Cluster expansion of a lattice gas on the NbO net: how to share the energy among clusters

The infinite NbO net consists of the integer points (x, y, z) with one or two odd coordinates, with metric R² = x² + y² + z². Each site has an occupation n = 0 or 1, and H = Σ V nᵢnⱼ + Σ W nᵢnⱼnₖ − Σ μ nᵢ, counting each pair once, with couplings labelled by symmetry class. W₁ acts on every image of the right triangle (1,0,0), (0,1,0), (1,1,0) (4 per site). W₂ acts on every image of the equilateral triangle (1,0,0), (0,1,0), (0,0,1) (8/3 per site).

class | R² | example | pairs per site
1 | 1 | (1,0,0) to (1,1,0) | 2
2 | 2 | (1,0,0) to (0,1,0) | 4

Bound the ground-state energy per site, E₀, for (V₁, V₂, W₁, W₂, μ) = (8, 1, 1, 1, 21), (8, 2, −1, −2, 12) and (3, 1, −1, −1, 3).

With spatial averages θ = ⟨n⟩, P = ⟨nᵢnⱼ⟩ and T = ⟨nᵢnⱼnₖ⟩, the energy per site is E = 2V₁P₁ + 4V₂P₂ + 4W₁T₁ + (8/3)W₂T₂ − μθ. If a cluster's energy ε averages to E over its symmetry images, then E₀ ≥ min ε. Equal shares divide each coefficient by the number of such terms in the cluster. Optimized shares, from a linear program, move weight between terms that are congruent under the lattice's symmetries. Consistent marginals also allow differences of congruent products that are not in H, which average to zero too. Every bound is checked exactly on all states. The clusters need not be nested, and a site's letter also stands for its value.

sites | cluster | terms in θ, P₁, P₂, T₁, T₂ | states up to symmetry
6 | a (1,0,0), b (0,1,0), c (1,1,0), d (0,0,1), e (1,0,1), f (0,1,1) | 6, 6, 6, 6, 2 | 13
9 | a (0,0,−1), b (1,0,−1), c (0,−1,0), d (1,−1,0), e (1,0,0), f (0,1,0), g (1,1,0), k (0,0,1), l (1,0,1) | 9, 8, 12, 8, 4 | 110
10 | a (0,0,−1), b (1,0,−1), c (0,−1,0), d (1,−1,0), e (−1,0,0), f (1,0,0), g (0,1,0), k (1,1,0), l (0,0,1), m (1,0,1) | 10, 8, 16, 8, 8 | 220
14 | a (−1,0,−1), b (0,0,−1), c (1,0,−1), d (−1,−1,0), e (0,−1,0), f (1,−1,0), g (−1,0,0), k (1,0,0), l (−1,1,0), m (0,1,0), o (1,1,0), p (−1,0,1), r (0,0,1), s (1,0,1) | 14, 16, 20, 16, 8 | 1422

The 6-site cluster can be checked by hand. The table below lists its states up to symmetry, with their sums of the terms in θ, P₁, P₂, T₁, T₂, and their energies.
For (8, 1, 1, 1, 21), equal shares for (θ, P₁, P₂, T₁, T₂) are (−7/2, 8/3, 2/3, 2/3, 4/3), which gives ε₁ ≥ −22/3.
For (8, 2, −1, −2, 12), equal shares are (−2, 8/3, 4/3, −2/3, −8/3), which gives ε₂ ≥ −14/3.
For (3, 1, −1, −1, 3), equal shares are (−1/2, 1, 2/3, −2/3, −4/3), which gives ε₃ ≥ −1.

abcdef | sums of its terms | 6ε₁ | 3ε₂ | 6ε₃
000000 | 0, 0, 0, 0, 0 | 0 | 0 | 0
000001 | 1, 0, 0, 0, 0 | −21 | −6 | −3
000011 | 2, 0, 1, 0, 0 | −38 | −8 | −2
000101 | 2, 1, 0, 0, 0 | −26 | −4 | 0
000111 | 3, 2, 1, 1, 0 | −23 | 0 | 3
001011 | 3, 0, 3, 0, 1 | −43 | −14 | −5
001100 | 2, 0, 0, 0, 0 | −42 | −12 | −6
001101 | 3, 1, 1, 0, 0 | −43 | −6 | 1
001111 | 4, 2, 3, 1, 1 | −28 | −6 | 0
010111 | 4, 3, 2, 2, 0 | −20 | 4 | 6
011110 | 4, 2, 2, 0, 0 | −44 | 0 | 8
011111 | 5, 4, 4, 3, 1 | −5 | 4 | 5
111111 | 6, 6, 6, 6, 2 | 34 | 8 | 2

For (8, 1, 1, 1, 21), take vacancies only where x + y ≡ 0 mod 2 (3-site cell, space group I4/mmm). Its moments (θ, P₁, P₂, T₁, T₂) are (2/3, 1/3, 1/3, 0, 0), so E₀ ≤ −22/3. The table gives a lowest state of each cluster under equal shares, and its lower bounds. Gaps, in brackets, are relative to the ordering energy (a uniformly random configuration’s energy minus this one’s), −14/3 + 22/3 = 8/3. An entry “same” repeats the bound to its left.

sites | lowest state | equal | optimized | marginals
6 | 011110 | −22/3 | same | same
9 | 011001001 | −28/3 (75%) | −15/2 (6.3%) | −22/3
10 | 0110101001 | −10 (100%) | −15/2 (6.3%) | −22/3
14 | 10110100101101 | −52/5 (115%) | −15/2 (6.3%) | −22/3

So E₀ = −22/3. On 9 sites equal shares pick 011001001, which, averaged over the cluster's symmetries, gives ⟨e⟩ = 0 but ⟨b⟩ = 1/2, although these are congruent. On 9 sites optimized shares still allow 001011000 (1/4), 010100101 (1/4), 011011001 (1/4) and 101101110 (1/4), which give ⟨ade⟩ = 1/8 but ⟨abd⟩ = 0.

For (8, 2, −1, −2, 12), take particles only where x + y + z ≡ 0 mod 2 (6-site cell, space group Pm-3m). Its moments are (1/2, 0, 1/2, 0, 1/2), so E₀ ≤ −14/3. Gaps, in brackets, are relative to the ordering energy, −7/6 + 14/3 = 7/2. Consistent marginals gain nothing over optimized shares on these clusters.

sites | lowest state | equal | optimized
6 | 001011 | −14/3 | same
9 | 101011010 | −20/3 (57%) | −14/3
10 | 1010111010 | −98/15 (53%) | −14/3
14 | 01001011010010 | −596/105 (29%) | −14/3

So E₀ = −14/3. On 9 sites equal shares pick 101011010, which gives ⟨ae⟩ = 1 but ⟨bd⟩ = 0.

For (3, 1, −1, −1, 3), take particles only where y + z ≡ 0 mod 2 (3-site cell, space group I4/mmm). Its moments are (1/3, 0, 0, 0, 0), so E₀ ≤ −1. Gaps, in brackets, are relative to the ordering energy, 1/6 + 1 = 7/6. Consistent marginals gain nothing over optimized shares on these clusters.

sites | lowest state | equal | optimized
6 | 001100 | −1 | same
9 | 101011010 | −5/3 (57%) | −1
10 | 1010111010 | −22/15 (40%) | −1
14 | 01001011010010 | −163/105 (47%) | −1

So E₀ = −1.

The linear programs for the two largest clusters took 0.1 s on 10 sites and 0.9 s on 14 sites.